Sum-rule bounds on the frontier π polarizability of N,N-dimethylaniline

N,N-Dimethylaniline, C₈H₁₁N, has the SMILES CN(C)c1ccccc1, whose order numbers its heavy atoms. Its heavy atoms are held planar, with these (x, y, z) in Å and their images under x → −x and y → −y: C1 (0, 1.26, −2.05), N2 (0, 0, −1.32), C4 (0, 0, 0.06), C5 (0, 1.21, 0.80), C6 (0, 1.20, 2.19), C7 (0, 0, 2.91), H on C1 (−0.89, 1.86, −1.82), H on C1 (0, 1.05, −3.12). The other hydrogens lie on the outer bisectors, with C–H = 1.09 Å. π means odd in x. Ĥ is the Coulomb Hamiltonian of 8 of its 12 valence π electrons (58 electrons in all are frozen) in 9 orbitals: π₃² π₄² π₅² π₆² of Hartree–Fock (RHF) in 6-31G, and the 5 virtual π combinations closest to the STO-3G space. Its rounded integrals define a finite-basis problem, not the continuum one. Energies are in Eh, with totals counted from E(RHF) = −363.640 Eh. The Fock levels are π₃ −0.495 (19% on C4), π₄ −0.400 (33% on N2), π₅ −0.328 (26% each on C5 and C9), π₆ −0.268 (27% on N2), π₇ 0.247 (26% each on C6 and C8), π₈ 0.254 (36% on C4), π₉ 0.470, π₁₀ 0.652 (53% on H) and π₁₁ 0.678 (47% on H). Percentages are uncertified weights of orbitals on atoms (all H together) and, below, of vectors in excitations i → a of the RHF determinant (only the largest are listed).

ψ is the lowest of 2688 ¹A₁ states (in C₂v). An excited state n, at ω above it, has strength s = |⟨n|Z|ψ⟩|², where Z sums the electrons' coordinates. Bound α_zz = 2Σs/ω, and likewise α_yy, in atomic units, from the sums m_k = Σsωᵏ, which are expectation values in ψ, and a sharp floor under ω. Bounds are rounded outwards. Widths are taken from the printed bounds; other table entries, intermediate steps and diagnostics use unrounded values.

Z takes ψ into 2687 excited ¹A₁ states, as 56% π₆ → π₈ and 32% π₅ → π₇. The lowest (75% π₆ → π₈) has ω ≥ Δ = 0.334. Both ψ and Δ come from an untimed diagonalization, and are then verified. The sums are m₀ = 6.45033, m₁ = 2.62894, m₂ = 1.15685 and m₃ = 0.581114. Putting every ω at Δ gives Unsöld's α_zz ≤ 2m₀/Δ = 12.901/0.334 ≈ 38.7. The mean is a₁ = m₁/m₀ = 0.40757, so by convexity α_zz ≥ 12.901/0.40757 ≈ 31.6. With the variance b₁² = m₂/m₀ − a₁² ≈ 0.01324, the worst case is a 2×2 matrix with elements a₁, b₁ and a* that has one level at Δ. That needs a* = 0.334 + 0.01324/(0.40757 − 0.334) ≈ 0.514, so α_zz ≤ 12.901/(0.40757 − 0.01324/0.5139) ≈ 33.8. From m₃ the true element is a₂ ≈ 0.8762, and 12.901/(0.40757 − 0.01324/0.8762) ≈ 32.87 is a lower bound again. In general the sums through m_2k fix k Lanczos steps, and α_zz = 2m₀/(a₁ − b₁²/(a₂ − b₂²/…)). As the derivatives of 1/ω alternate in sign, this is too low when cut off after a_k (Gauss), and too high when closed by the a* that puts a pole at Δ (Radau):
k | a_k | b_k | a* | α_zz ≥ | ≤ | width/middle
1 | 0.4076 | 0.1151 | 0.5139 | 31.6 | 33.8 | 6.7%
2 | 0.8762 | 0.3498 | 0.6717 | 32.87 | 33.21 | 1.0%
3 | 1.427 | 0.7070 | 0.9956 | 33.009 | 33.098 | 0.27%
4 | 1.376 | 0.6045 | 1.294 | 33.063 | 33.086 | 0.070%
5 | 1.918 | 0.7809 | 1.311 | 33.0766 | 33.0823 | 0.017%

The 5 steps take 41 ms. At k = 2, Gauss puts the rounded strengths 6.120 at 0.381 and 0.330 at 0.903, and Radau 3.492 at 0.334, 2.859 at 0.472 and 0.099 at 1.150. The uncertified spectrum's main lines are 2.21 at 0.334 (75% π₆ → π₈), 0.419 at 0.369 (23% π₆ → π₉) and 2.93 at 0.406 (78% π₅ → π₇). Radau's pole at Δ gives 63% of its bound, and the real level 40% of α_zz. The upper side has 37% of the unrounded slack. The oscillator strengths sum to 2m₁ = 5.26, against 8 active electrons.

Y takes ψ into 2604 excited ¹B₂ states, as 30% π₅ → π₈, 28% π₆ → π₇ and 11% π₄ → π₁₀. The lowest (45% π₆ → π₇) has ω ≥ Δ = 0.233. Here m₀ = 5.799, so α_yy ≤ 11.60/0.233 ≈ 49.8, and then:
k | a_k | b_k | a* | α_yy ≥ | ≤ | width/middle
1 | 0.5184 | 0.1717 | 0.3363 | 22.3 | 27.0 | 19%
2 | 0.8090 | 0.4043 | 0.5788 | 24.0 | 25.1 | 4.5%
3 | 1.725 | 0.5303 | 0.4784 | 24.30 | 24.47 | 0.70%
4 | 1.112 | 0.6878 | 0.9792 | 24.358 | 24.412 | 0.22%

By each table's last row, the difference α_zz − α_yy lies in [8.6646, 8.7243], and its sign is settled at k = 1. At a frequency ν < 0.334, 2/ω becomes 1/(ω − ν) + 1/(ω + ν). At k = 5, the ν² coefficient of α_zz lies in [233.52, 234.30], and α_zz(ν) in:
ν | k = 1 | k = 2 | k = 5
0.1 | [33.6, 36.7] | [35.26, 35.84] | [35.600, 35.617]
0.2 | [41.6, 50.0] | [45.1, 47.6] | [46.44, 46.62]
0.3 | [69.0, 150.6] | [85.5, 128.8] | [101, 114]